Using the spin of an open shell in a 2-RDM bound: 6 electrons in 6 orbitals of triplet para-benzyne with its C6–H10 bond stretched to 2.45 Å

Triplet para-benzyne (C₆H₄, SMILES [c]1cc[c]cc1, with its heavy atoms numbered from the left), with its C6–H10 bond stretched from 1.08 to 2.45 Å. Bond lengths in Å: C4–C5, C1–C6 1.37; C5–C6 1.40. We keep 6 electrons in 6 localized ROHF/6-31G orbitals of the triplet, and freeze the other 34. Filled in the mean field: 1 = σ(C6–H10), 2 = π(C4–C5–C6). Half filled: 3 = sp(C4), 4 = sp(C1). Empty: 5 = π*(C1–C6–C5), 6 = σ*(C6–H10).

H = Σ h_pq E_pq + ½ Σ (pq|rs)(E_pq E_rs − δ_qr E_ps), where E_pq = a_p†a_q + b_p†b_q, and a and b annihilate up and down electrons. Our bounds are for this finite model, defined by these rounded integrals, with h_pq = h_qp, (pq|rs) = (qp|rs) = (rs|pq) and all others zero. Repulsion integrals under 4 were replaced by their mean field. All energies are in millihartree.
h11 = −1624, h22 = −1798, h33 = −1543, h44 = −1493, h55 = −1498, h66 = −1500, h13 = −52, h14 = −73, h16 = −236, h25 = 52, h34 = 25, h46 = −31
(11|11) = 414, (11|22) = 229, (11|33) = 154, (11|44) = 238, (11|55) = 297, (11|66) = 426, (22|22) = 392, (22|33) = 315, (22|44) = 217, (22|55) = 345, (22|66) = 249, (33|33) = 585, (33|44) = 168, (33|55) = 226, (33|66) = 166, (44|44) = 552, (44|55) = 329, (44|66) = 265, (55|55) = 433, (55|66) = 336, (66|66) = 466
(12|12) = 5, (13|13) = 7, (14|14) = 24, (15|15) = 13, (16|16) = 162, (23|23) = 9, (25|25) = 68, (26|26) = 5, (36|36) = 9, (45|45) = 12, (46|46) = 33, (56|56) = 16
(11|13) = −17, (11|14) = −27, (11|16) = 16, (11|25) = −47, (11|34) = 7, (11|36) = 26, (11|46) = 36, (22|13) = 17, (22|14) = 16, (22|16) = 72, (22|25) = 36, (22|34) = −4, (22|36) = −16, (33|13) = 34, (33|14) = 11, (33|16) = 28, (33|25) = 32, (33|34) = −13, (33|36) = −46, (44|14) = 58, (44|16) = 37, (44|25) = −33, (44|34) = −13, (44|36) = 4, (44|46) = −80, (55|13) = 9, (55|14) = 32, (55|16) = 116, (55|25) = −39, (55|34) = −5, (55|46) = −19, (66|13) = −15, (66|14) = −20, (66|16) = 37, (66|25) = −58, (66|34) = 6, (66|36) = 26, (66|46) = 33
(12|15) = −7, (12|26) = 4, (12|56) = −7, (13|14) = 7, (13|16) = 20, (13|36) = −6, (13|46) = −6, (14|16) = 38, (14|25) = −5, (14|34) = −5, (14|36) = −7, (14|46) = −23, (15|26) = −7, (15|56) = 13, (16|25) = −33, (16|34) = −5, (16|36) = −14, (16|46) = −27, (25|36) = −7, (26|56) = −8, (34|46) = 5, (36|46) = 6

A singlet trial state has energy at most −6272.380, which is proved. Our target is to show that the energy E of the lowest triplet is higher. The variational 2-RDM (two-electron reduced density matrix) lower bound, or bootstrap, is a semidefinite program. Its unknowns are the one- and two-body moments (expectation values), and it minimizes ⟨H⟩ under conditions that the true state meets. The moments that it finds, the minimizer, need not be those of any state. They can be taken real, and averaged over spin rotations and the changes of orbitals' signs that leave H unchanged. For an open shell, averaging over rotations makes the program smaller but the bound weaker. We start with the sum rules ⟨N⟩ = 6, ⟨E_pq N⟩ = 6⟨E_pq⟩ and ⟨S²⟩ = 2, and with ⟨O†O⟩ ≥ 0 for every O that removes two electrons (the P condition), adds two (Q) or moves one (G). Our plan from the start is to take the state with Sz = S in place of the average over rotations. In the first step we compare that with some cheap conditions. At each later step we try further conditions, going on to larger ones, up to a limit, if none gains much. We shortlist them by their results, and from that list keep the cheapest that meets the target, or else the cheapest that gains at least three quarters as much as the best.

For orbital 1, say, α1 = a1†a1, β1 = b1†b1, α1′ = 1 − α1, n1 = E11, m1 = 2 − n1, q1 = n1 − 1, S1 is its spin, and z1, s1 and d1 project on zero, single and double occupation. A configuration lists the number of electrons in each orbital. The upper bound comes from a trial state, here the lowest triplet eigenvector, at −6272.113. Its main configurations, with their weights rounded down, are 221100 80.0%, 021102 9.4%, 121101 7.2%, 021201 0.81%, 121200 0.77%, 201120 0.40%. Numbers are computed in floating point unless they are called proved. Proved bounds are rounded outwards. Unproved energies and gains can be off by 1 in their last digit, as we round them so that they add up. Working uses the printed numbers, an expectation value given without working uses the unrounded moments, and a 0 may be a small number rounded.

Step 1. P, Q and G give −6278.763, which leaves a gap of 6.650. We show a few of the moments, rounded, in units of 10⁻⁴. We mostly pick ones that differ a lot from the trial state's, or that a test below depends on.
moment | meaning | trial state | minimizer
d5 | π*(C1–C6–C5) doubly occupied | 51 | 94
m1n6 | holes in σ(C6–H10) times electrons in σ*(C6–H10) | 4858 | 5247
S1·S3 | spin correlation of σ(C6–H10) and sp(C4) | 77 | 326
S3·S6 | spin correlation of sp(C4) and σ*(C6–H10) | 24 | 229
S4·S6 | spin correlation of sp(C1) and σ*(C6–H10) | −373 | −553
S5·S6 | spin correlation of π*(C1–C6–C5) and σ*(C6–H10) | −15 | −42
E61² | a pair from σ(C6–H10) to σ*(C6–H10) | −5539 | −5978
Against the trial state, the minimizer changes the terms of H that move no electrons by +11.89. Among the others, it saves most on moving a pair from σ(C6–H10) to σ*(C6–H10) (−7.11), then an electron from sp(C1) to σ*(C6–H10) (−5.56), then an electron from σ(C6–H10) to sp(C1) (−3.70).

In this step we search separately for inequalities that involve the total spin, and reserve up to two numbered tests for them, even if other kinds of test promise more. To find the other numbered tests, we scan thousands of simple inequalities at the minimizer, and pick a few that it breaks, favouring short ones with a large estimated gain. For contrast, we sometimes add one that it meets.

(1) While sp(C4) holds one electron, the other orbitals have spin ½ or 3/2, to make 1 in all. Then S3·S = ½(S² + S3² − (S − S3)²) is 1 or −½. So S3·S ≤ s3.
⟨S3·S⟩ = ⟨¾ s3 + S1·S3 + S2·S3 + S3·S4 + S3·S5 + S3·S6⟩ = ¾(9935) + 326 + 28 + 2364 + 25 + 229 ≈ 10423
⟨s3 − S3·S⟩ = 9935 − 10423 = −488, which is impossible. The trial state gives 54.

(2) W = S5·S6 − S1·S5 vanishes unless π*(C1–C6–C5) has an unpaired electron. If only orbital 6 has one too, W ≥ −¾, and if only 1 has, W ≥ −¼. If both have, W is 0 in the quartet and ±½√3 in the doublets. So, rounding down, W ≥ −⅞ s5.
⟨⅞ s5 + S5·S6 − S1·S5⟩ = ⅞(26) + (−42) − 27 ≈ −46, which is impossible. The trial state gives 5.5.

(3) An odd number of electrons in σ(C6–H10), sp(C1) and σ*(C6–H10) leaves a net spin. With Y = m1 − q4 − n6 and T = S1 + S4 − 2 S5 + S6, Y + 2Tz is odd, so its square is at least 1, and averaging over rotations gives 3Y² + 4T² ≥ 3.
⟨Y²⟩ = ⟨1 + m1 + n6 + 2 z1 − s4 + 2 d6 − 2 m1q4 − 2 m1n6 + 2 q4n6⟩ = 10000 + 3099 + 2941 + 2(1234) − 9696 + 2(1145) − 2(256) − 2(5247) + 2(−13) = 70
⟨T²⟩ = ⟨¾ s1 + ¾ s4 + 3 s5 + ¾ s6 + 2 S1·S4 − 4 S1·S5 + 2 S1·S6 − 4 S4·S5 + 2 S4·S6 − 4 S5·S6⟩ = ¾(631) + ¾(9696) + 3(26) + ¾(650) + 2(−402) − 4(27) + 2(124) − 4(36) + 2(−553) − 4(−42) ≈ 6565
⟨3Y² + 4T² − 3⟩ = 3(70) + 4(6565) − 30000 = −3530, which is impossible. The trial state gives 1515. Mixing in 3530/5045 ≈ 70% of the trial state would repair it, so alone it can close at most that much of the gap.

Erdahl's T1 condition is ⟨O†O + OO†⟩ ≥ 0 for any sum O of products of three annihilators. The three-body terms cancel. T2 is like T1, but for products of a creator followed by two annihilators. Braces limit O to some orbitals. Three sets in braces give the orbitals for each of O's three factors. Doublet or quartet limits O to that spin. We can ask that a few orbitals have a positive reduced density matrix, with only the electron numbers and spins that the other orbitals can complete. Its higher moments are new unknowns, shared with any other condition on those orbitals.
A condition's cost is its number of Lagrange multipliers: one for an equation or inequality, and r(r + 1)/2 for each spin block with r rows, which makes 2034 for P, Q and G. Its least eigenvalue is that of its matrix at the current minimizer, in the moments' units, with a row for each distinct product of operators. Its gain is the rise in the bound when we add it and solve again. A density matrix has a row for each allowed state. Higher moments are chosen to make the least eigenvalue as large as possible, even where kept conditions share them.
Instead of averaging over rotations, we can take the member |ψ⟩ of the multiplet with Sz = S. Its up and down moments are then separate unknowns, the sum rules say that N↑ − 4, N↓ − 2 and S₊ = Σ a_p†b_p annihilate it, and each block has one change in Sz instead of one spin.
To search for good orbitals for a type of condition, we estimate the gains of many choices, solve with up to three of the most promising, and list the best. Other candidates may just take the orbitals of a numbered test. In all we solve with 16 conditions, and list 9.
condition | cost | least eigenvalue | gain
(1) alone | 1 | – | 0.282
(2) alone | 1 | – | 0.136
(3) alone | 1 | – | 0.192
T1 on {1,4,6} | 37 | −146 | 1.368
T1 on {1,6}{1,6}{3,4,6} | 58 | −441 | 2.603
density matrix of {1,4,6} | 103 | −17 | 1.665
density matrix of {1,5,6} | 103 | −3.8 | 0.169
quartet T2 on {1,3,4,6} | 300 | −283 | 1.497
P, Q and G for Sz = S | 5772 | – | 4.758
Taking Sz = S gains most in this table, but we put a low cap on the others' cost. Adding all of T1 instead would gain 5.690 at a cost of 2695. As planned, we take Sz = S from now on, and the gap falls to 1.892.

Step 2.
moment | meaning | trial state | minimizer
m2n5 | holes in π(C4–C5–C6) times electrons in π*(C1–C6–C5) | 229 | 329
q3n5 | excess electrons in sp(C4) times electrons in π*(C1–C6–C5) | −1 | 61
α1 − β1 | spin density of σ(C6–H10) | 614 | 630
α3 − β3 | spin density of sp(C4) | 9894 | 9845
S3·S6 | spin correlation of sp(C4) and σ*(C6–H10) | 24 | −5

The negative eigenvalues of the whole T1 matrix, over spin orbitals, add up to −579 in those units, with most weight on products of the orbitals 256 (10%), 156 (10%), 125 (9%) and 233 (7%). Those of T2 add up to −2499, led by 5†25 (5%), 1†25 (4%), 5†23 (4%) and 5†15 (4%).

(4) This tests the amplitude for moving an electron from sp(C4) to σ*(C6–H10) with the T2 operators u = b5†a3b3 and v = b5†a3b6, writing (u,v) for ⟨u†v + vu†⟩.
(u,u) = ⟨α3β3β5′ + α3′β3′β5⟩ = ⟨β5 + α3β3 − α3β5 − β3β5⟩ = 89 + 45 − 86 − 35 = 13
(v,v) = ⟨α3β5′β6 + α3′β5β6′⟩ = ⟨β5 − α3β5 + α3β6 − β5β6⟩ = 89 − 86 + 1188 − 12 = 1179
(u,v) = ⟨b6†b3α3 − b6†b3β5⟩ = 198 − 0 = 198
For O = 6u − v, (O,O) = 36(13) + 1179 − 12(198) = −729, which is impossible. The trial state gives 54.

(5) An orbital that is empty or doubly occupied acts as a spin ½ (Anderson's pseudospin), which adding a pair flips. W = ¼[(n3 − 1)(n5 − 1) + (E35² + E53²)] is a product of the pseudospins of sp(C4) and π*(C1–C6–C5). It is ¼ or −¾ if neither is singly occupied, and otherwise 0. So W ≤ ¼(1 − s3).
⟨¼(1 − s3) − W⟩ = ⟨¼ α5 + ¼ β5 + ½ α3β3 − ¼ α3α5 − ¼ β3α5 − ¼ α3β5 − ¼ β3β5 − a5†b5†b3a3⟩ = ¼(91) + ¼(89) + ½(45) − ¼(86) − ¼(34) − ¼(86) − ¼(35) − 1 = 6.25, so it holds. The trial state gives 17.6.

(6) X = α2′ + β2′ − β5 takes integer values, so X(X − 1) ≥ 0.
⟨½X(X − 1)⟩ = ⟨β5 + α2′β2′ − α2′β5 − β2′β5⟩ = 89 + 70 − 78 − 89 = −8, which is impossible. The trial state gives 0.9.

T2′ extends T2 by letting each of its two squares add its own single annihilators, on any of the same orbitals, to O. Spin-resolved P, Q and G count only the part of O|ψ⟩ whose spin equals its Sz = M ≥ 0. With O′ = [S₊, O] and O″ = [S₊, O′], its squared norm is ⟨O†O⟩ − ⟨O′†O′⟩/(2M + 2) + ⟨O″†O″⟩/(2(2M + 2)(2M + 3)).
We solve with 14 conditions, and list 12.
condition | cost | least eigenvalue | gain
T2 on {5}†{3}{3,6} | 22 | −19 | 0.279
density matrix of {2,5} | 26 | – | 0.070
density matrix of {3,5} | 26 | – | 0.000
(6) for every choice of orbitals | 30 | – | 0.058
T2 on {1,5} | 116 | −9.0 | 0.024
density matrix of {3,5,6} | 205 | – | 0.302
T1 on {3}{2,5}{3,4,6} | 230 | −23 | 0.461
T2′ on {1,5,6}†{2}{5} | 318 | −12 | 0.077
T2 on {1,5,6}†{5}{1,2} | 384 | −16 | 0.217
spin-resolved Q | 906 | −2.4 | 0.001
spin-resolved P | 906 | −2.3 | 0.018
spin-resolved G | 3960 | −20 | 0.125
We keep T1 on {3}{2,5}{3,4,6}, and the gap falls to 1.431.

Step 3.
moment | meaning | trial state | minimizer
d5 | π*(C1–C6–C5) doubly occupied | 51 | 71
m1m2 | holes in σ(C6–H10) times holes in π(C4–C5–C6) | 56 | 133
α3 − β3 | spin density of sp(C4) | 9894 | 9875
α4 − β4 | spin density of sp(C1) | 9024 | 9003
E61E52 | electrons from σ(C6–H10) to σ*(C6–H10) and from π(C4–C5–C6) to π*(C1–C6–C5) | 668 | 862

The negative eigenvalues of T1 add up to −434, led by 256 (11%), 125 (10%), 156 (8%) and 126 (8%). Those of T2 add up to −1914, led by 5†25 (5%), 1†25 (5%), 6†25 (5%) and 5†15 (4%).

(7) This tests the amplitude for moving two electrons from σ(C6–H10) and π*(C1–C6–C5) to π(C4–C5–C6) and σ*(C6–H10) with the T2 operators u = b5†a2a5 and v = b6†a1a5.
(u,u) = ⟨α2α5β5′ + α2′α5′β5⟩ = ⟨α5 − α2′α5 + α2′β5 − α5β5⟩ = 82 − 78 + 69 − 71 = 2
(v,v) = ⟨α1α5β6′ + α1′α5′β6⟩ = ⟨α5 − α1′α5 + α1′β6 − α5β6⟩ = 82 − 21 + 957 − 31 = 987
(u,v) = ⟨−a2†b6†b5a1⟩ = −108
For O = 9u + v, (O,O) = 81(2) + 987 + 18(−108) = −795, which is impossible. The trial state gives 209. So alone it can close at most 795/1004 ≈ 79% of the gap.

(8) The spin of π*(C1–C6–C5) can't pair fully with π(C4–C5–C6) and σ*(C6–H10) at once. They have spin j ≤ 1, and its product with a spin ½ is at least −(j + 1)/2. So S5·(S2 + S6) ≥ −s5.
⟨s5 + S2·S5 + S5·S6⟩ = 21 + (−17) + (−15) = −11, which is impossible. The trial state gives 3.3. So alone it can close at most 11/14.3 ≈ 77% of the gap.

We solve with 17 conditions, and list 12. From a long list like this one we also drop some at random, but never the best of all.
condition | cost | least eigenvalue | gain
(8) alone | 1 | – | 0.042
(7) alone | 1 | – | 0.064
T1 on {2,4}{2,5}{2,5} | 58 | −9.8 | 0.148
(8) for every choice of orbitals | 60 | – | 0.042
T2 on {5,6}†{5}{1,2} | 176 | −11 | 0.132
density matrix of {1,2,5} | 205 | – | 0.341
density matrix of {3,5,6} | 205 | – | 0.005
T2′ on {1,6}†{2,5}{2,5} | 348 | −17 | 0.313
density matrices of {1,2,5}, {2,4,5} and {2,5,6} | 615 | – | 0.456
spin-resolved Q | 906 | −1.0 | 0.002
spin-resolved P | 906 | −2.5 | 0.015
spin-resolved G | 3960 | −14 | 0.098
The last addition has cut the gain of the density matrix of {3,5,6} from 0.302 to 0.005. We keep the density matrices of {1,2,5}, {2,4,5} and {2,5,6}, and the gap falls to 0.975.

Step 4. The unit is now 10⁻⁵.
moment | meaning | trial state | minimizer
m1m2 | holes in σ(C6–H10) times holes in π(C4–C5–C6) | 560 | 1067
m2n6 | holes in π(C4–C5–C6) times electrons in σ*(C6–H10) | 564 | 1067
α3 − β3 | spin density of sp(C4) | 98942 | 98812
α4 − β4 | spin density of sp(C1) | 90236 | 90106
E61E52 | electrons from σ(C6–H10) to σ*(C6–H10) and from π(C4–C5–C6) to π*(C1–C6–C5) | 6684 | 8441
Against the trial state, the minimizer changes the terms of H that move no electrons by +1.62. Among the others, it saves most on moving two electrons from σ(C6–H10) and π(C4–C5–C6) to π*(C1–C6–C5) and σ*(C6–H10) (−1.21), then a pair from π(C4–C5–C6) to π*(C1–C6–C5) (−0.57).

The negative eigenvalues of T1 add up to −2983, led by 126 (11%), 256 (10%), 125 (9%) and 156 (9%). Those of T2 add up to −12281, led by 5†25 (4%), 1†25 (4%), 5†16 (4%) and 6†25 (4%).

(9) X = β1′ + α5 − α2′ − β6 takes integer values, so X(X − 1) ≥ 0.
⟨½X(X − 1)⟩ = ⟨α2′ + β6 − β1′α2′ + β1′α5 − β1′β6 − α2′α5 + α2′β6 − α5β6⟩ = 780 + 11913 − 365 + 356 − 11913 − 738 + 227 − 280 = −20, which is impossible. The trial state gives 10.4. So alone it can close at most 20/30.4 ≈ 66% of the gap.

We solve with 22 conditions, and list 12.
condition | cost | least eigenvalue | gain
(9) alone | 1 | – | 0.005
density matrix of {1,4} | 26 | – | 0.000
T2 on {1,2} | 116 | 99 | 0.000
density matrix of {1,2,5} | 205 | – | 0.000
T1 on {2,5}{1,2,5}{2,5,6} | 362 | −148 | 0.142
T2 on {1,5,6}†{5}{1,2} | 384 | −28 | 0.011
T1 on {1,2,5,6} | 620 | −149 | 0.155
T2 on {2,5}†{1,6}{2,5} | 672 | −171 | 0.144
spin-resolved Q | 906 | −20 | 0.004
spin-resolved P | 906 | −24 | 0.018
T2 on {2,5}†{1,3,6}{1,3,4,6} | 1962 | −200 | 0.378
spin-resolved G | 3960 | −162 | 0.093
We keep T2 on {2,5}†{1,3,6}{1,3,4,6}, and the gap falls to 0.597.

Step 5. The unit is now 10⁻⁴.
moment | meaning | trial state | minimizer
m2 | holes in π(C4–C5–C6) | 129 | 149
n5 | electrons in π*(C1–C6–C5) | 130 | 150
α1 − β1 | spin density of σ(C6–H10) | 614 | 630
α4 − β4 | spin density of sp(C1) | 9024 | 9005
E61E52 | electrons from σ(C6–H10) to σ*(C6–H10) and from π(C4–C5–C6) to π*(C1–C6–C5) | 668 | 722

The negative eigenvalues of T1 add up to −126, led by 125 (14%), 256 (12%), 225 (7%) and 445 (5%). Those of T2 add up to −496, led by 6†25 (6%), 1†25 (5%), 5†25 (5%) and 5†15 (4%).

We solve with 18 conditions, and list 12.
condition | cost | least eigenvalue | gain
density matrix of {1,2,4} | 205 | – | 0.029
T1 on {1,2,5,6} | 620 | −6.8 | 0.054
density matrices of {1,2,4}, {1,3,4}, {1,4,6} and {2,4,6} | 820 | – | 0.042
spin-resolved P | 906 | −1.4 | 0.010
spin-resolved Q | 906 | −0.84 | 0.002
T2 on {1,2,4} | 1422 | −3.6 | 0.009
T1 on {1,2,4,5,6} | 2660 | −8.6 | 0.133
spin-resolved G | 3960 | −11 | 0.036
T2 on {1,2,5,6}†{1,5}{1,2,5,6} | 5112 | −7.8 | 0.021
T2 on {1,2,5,6} | 8432 | −11 | 0.074
all of T1 | 8610 | −11 | 0.339
T2′ on {1,2,5}†{1,2,4,5}{2,4,5,6} | 12920 | −12 | 0.123
We keep all of T1, and the gap falls to 0.258.

That meets the target. All three spin-resolved conditions, in place of our additions, would leave 1.757. Leaving out each addition in turn would lose 0.000, 0.005, 0.000 and 0.339. So T2 on {2,5}†{1,3,6}{1,3,4,6}, the costliest that the target can spare, could now be dropped, which would save 1962 and leave a gap of 0.258. For comparison, P, Q and G for Sz = S would leave 0.263 with all of T1 at a cost of 8610, or 0.029 with all of T2′ at a cost of 109632.

For the conditions that we kept, the Lagrange multipliers write H as a constant plus terms with nonnegative expectation values (a sum-of-squares certificate, too long to print). Rounding them and the trial state, checking in exact arithmetic and rounding the result outwards proves −6272.372 ≤ E ≤ −6272.112.
Evaluating the certificate in the trial state shows where the remaining gap is, rounded so as to add up: 0.021 in P, 0.009 in Q, 0.140 in G, 0.010 in the density matrices of {1,2,5}, {2,4,5} and {2,5,6} and 0.078 in all of T1. The other conditions have under 0.001 each.

So the lowest triplet lies above the lowest singlet.